A particle in a floor plan of 16 rectangles

· A B · · ·
· C D · E ·
· F G H I J
K L M N · ·
O · P · · ·

The columns are 4, 2, 2, 1, 1 and 2 wide, and the rows, from the top, 2, 2, 2, 1 and 2 high. Bound the lowest eigenvalue λ of the continuum −∇² in the lettered region, with ψ = 0 on its walls. How is the kinetic energy shared between the directions?

Bounds, including the ranges in percent, are rounded outwards (lower ones down, upper ones up). Gaps and those ranges come from the printed bounds.

Enlarging the region lowers λ, so the enclosing 12×9 box gives λ ≥ π²(1/144 + 1/81) ≥ 0.1903. Rounding it into a disc of the same area 55 also lowers it (Faber–Krahn), so λ ≥ 2.4048²π/55 ≥ 0.3303. Along a wall-to-wall chord of length ℓ, the kinetic energy is at least π²/ℓ² per unit probability. Summed over the axis-parallel chords through a point, 1/ℓ² is 1/81 + 1/81 = 2/81 in M; 1/81 + 1/64 = 145/5184 in G; 1/81 + 1/49 = 130/3969 in L; 1/64 + 1/49 = 113/3136 in F; 1/81 + 1/16 = 97/1296 in B and D; 1/64 + 1/16 = 5/64 in I; and no less in A, C, E, H, J, K, N, O and P. So λ ≥ 2π²/81 ≥ 0.2436.

The inscribed 4×7 rectangle ABCDFGLM gives λ ≤ 65π²/784 ≤ 0.8183. A better trial state mixes the normalized ground states of four rectangles, each extended by zero: u₁ on ABCDFGLM (4×7, level 0.8183), u₂ on FGHLMN (5×3, level 1.492), u₃ on BDGMP (2×9, level 2.590) and u₄ on FGHIJ (8×2, level 2.622). Where they overlap, (∫uᵢuⱼ, ∫∇uᵢ·∇uⱼ) is (0.462, 0.276) for u₁u₂; (0.548, 0.406) for u₁u₃; (0.313, 0.112) for u₁u₄; (0.496, 0.257) for u₂u₃; (0.618, 0.774) for u₂u₄; (0.338, 0.0935) for u₃u₄. These are rounded to the safe side, and ψ = 20u₁ + 2u₂ + u₃ + u₄ has ∫ψ² ≥ 482.532 and ∫|∇ψ|² ≤ 385.611, so λ ≤ 0.7992.

Hersch's method gives each shared edge its own number p, and adds p∫ψ² over that edge to the energy on one side and −p∫ψ² on the other, which changes nothing in total. Each rectangle then separates into intervals with these Robin coefficients at their ends (∞ at walls), and λ is at least the lowest rectangle's level. The table gives each interval's two coefficients and its ground state, with rounded constants and coordinates measured within the rectangle, and adds up the exact levels, each rounded down.

rectangle | x ends: ground state | y ends: ground state | level ≥
A | (∞, 0.02): sin(0.798x) | (−0.46, ∞): sin(0.243(2−y)) | 0.636 + 0.059 = 0.695
B | (−0.02, ∞): sin(0.772(2−x)) | (−0.44, ∞): sin(0.296(2−y)) | 0.596 + 0.087 = 0.683
C | (∞, −0.08): sin(0.731x) | (−0.04, 0.46): cos(0.385y + 0.10) | 0.534 + 0.148 = 0.682
D | (0.08, ∞): sin(0.833(2−x)) | (−0.24, 0.44): sinh(0.0703(2−y) + 0.16) | 0.694 − 0.005 = 0.689
E | (∞, ∞): sin(πx) | (−3.03, ∞): sinh(3.03(2−y)) | 9.869 − 9.181 = 0.688
F | (∞, −0.17): sin(0.659x) | (0.65, 0.04): cos(0.498y − 0.92) | 0.434 + 0.248 = 0.682
G | (0.17, 0.83): cos(0.607x − 0.27) | (0.5, 0.24): cos(0.564y − 0.73) | 0.367 + 0.317 = 0.684
H | (−0.83, 1.1): sinh(0.769(1−x) + 0.87) | (0.93, ∞): sin(1.13(2−y)) | −0.592 + 1.276 = 0.684
I | (−1.1, 1.34): sinh(1.07(1−x) + 1.1) | (∞, 3.03): sin(1.36y) | −1.149 + 1.849 = 0.700
J | (−1.34, ∞): sinh(1.33(2−x)) | (∞, ∞): sin(πy/2) | −1.761 + 2.467 = 0.706
K | (∞, −1.61): sinh(1.61x) | (0.45, ∞): sin(1.81(1−y)) | −2.593 + 3.290 = 0.697
L | (1.61, −0.6): sinh(0.532x + 0.34) | (∞, −0.65): sin(0.990y) | −0.284 + 0.979 = 0.695
M | (0.6, 0.83): cos(0.753x − 0.67) | (1.34, −0.5): sin(0.364y + 0.27) | 0.567 + 0.132 = 0.699
N | (−0.83, ∞): sin(0.702(1−x)) | (∞, −0.93): sin(0.455y) | 0.492 + 0.207 = 0.699
O | (∞, ∞): sin(πx/4) | (∞, −0.45): sin(0.271y) | 0.616 + 0.073 = 0.689
P | (∞, ∞): sin(πx/2) | (∞, −1.34): sinh(1.33y) | 2.467 − 1.761 = 0.706

Hence λ ≥ 0.682, set by C and F. Subdividing tightens this. Each row below uses the optimal p on its grid for the lower bound, and Rayleigh–Ritz with piecewise biquadratic functions for the upper one. Graded parts grow as 1:3:5:… from both ends.

parts per side | numbers p | functions | lower | upper | gap/upper | time
1 | 19 | 39 | 0.686 | 0.739 | 7.2% | 5 ms
2 equal | 102 | 205 | 0.703 | 0.732 | 4.0% | 20 ms
4 equal | 460 | 921 | 0.716 | 0.730 | 1.9% | 50 ms
8 equal | 1944 | 3889 | 0.7225 | 0.7282 | 0.78% | 0.1 s
8 graded | 1944 | 3889 | 0.7248 | 0.7277 | 0.40% | 0.2 s
16 graded | 7984 | 15969 | 0.72678 | 0.72759 | 0.11% | 0.7 s

The certificate's 0.682 closes 89% of the gap between Faber–Krahn's 0.3303 and the upper bound 0.72759.

Let T be the ground state's kinetic energy along the x axis. Multiplying that term by t is the same as dividing lengths along the axis by √t, and the new level is at most 0.72759 + (t − 1)T.

t | lower | upper | hence
0.25 | 0.32132 | 0.32183 | T ≤ 0.542
0.64 | 0.53995 | 0.54085 | T ≤ 0.522
0.81 | 0.6295 | 0.6307 | T ≤ 0.517
1.21 | 0.8288 | 0.8306 | T ≥ 0.481
1.44 | 0.9360 | 0.9382 | T ≥ 0.473
4 | 1.8230 | 1.8289 | T ≥ 0.365

With 0.72678 ≤ λ ≤ 0.72759, T is 66% to 72% of λ along x (the best trial state has 68.8%).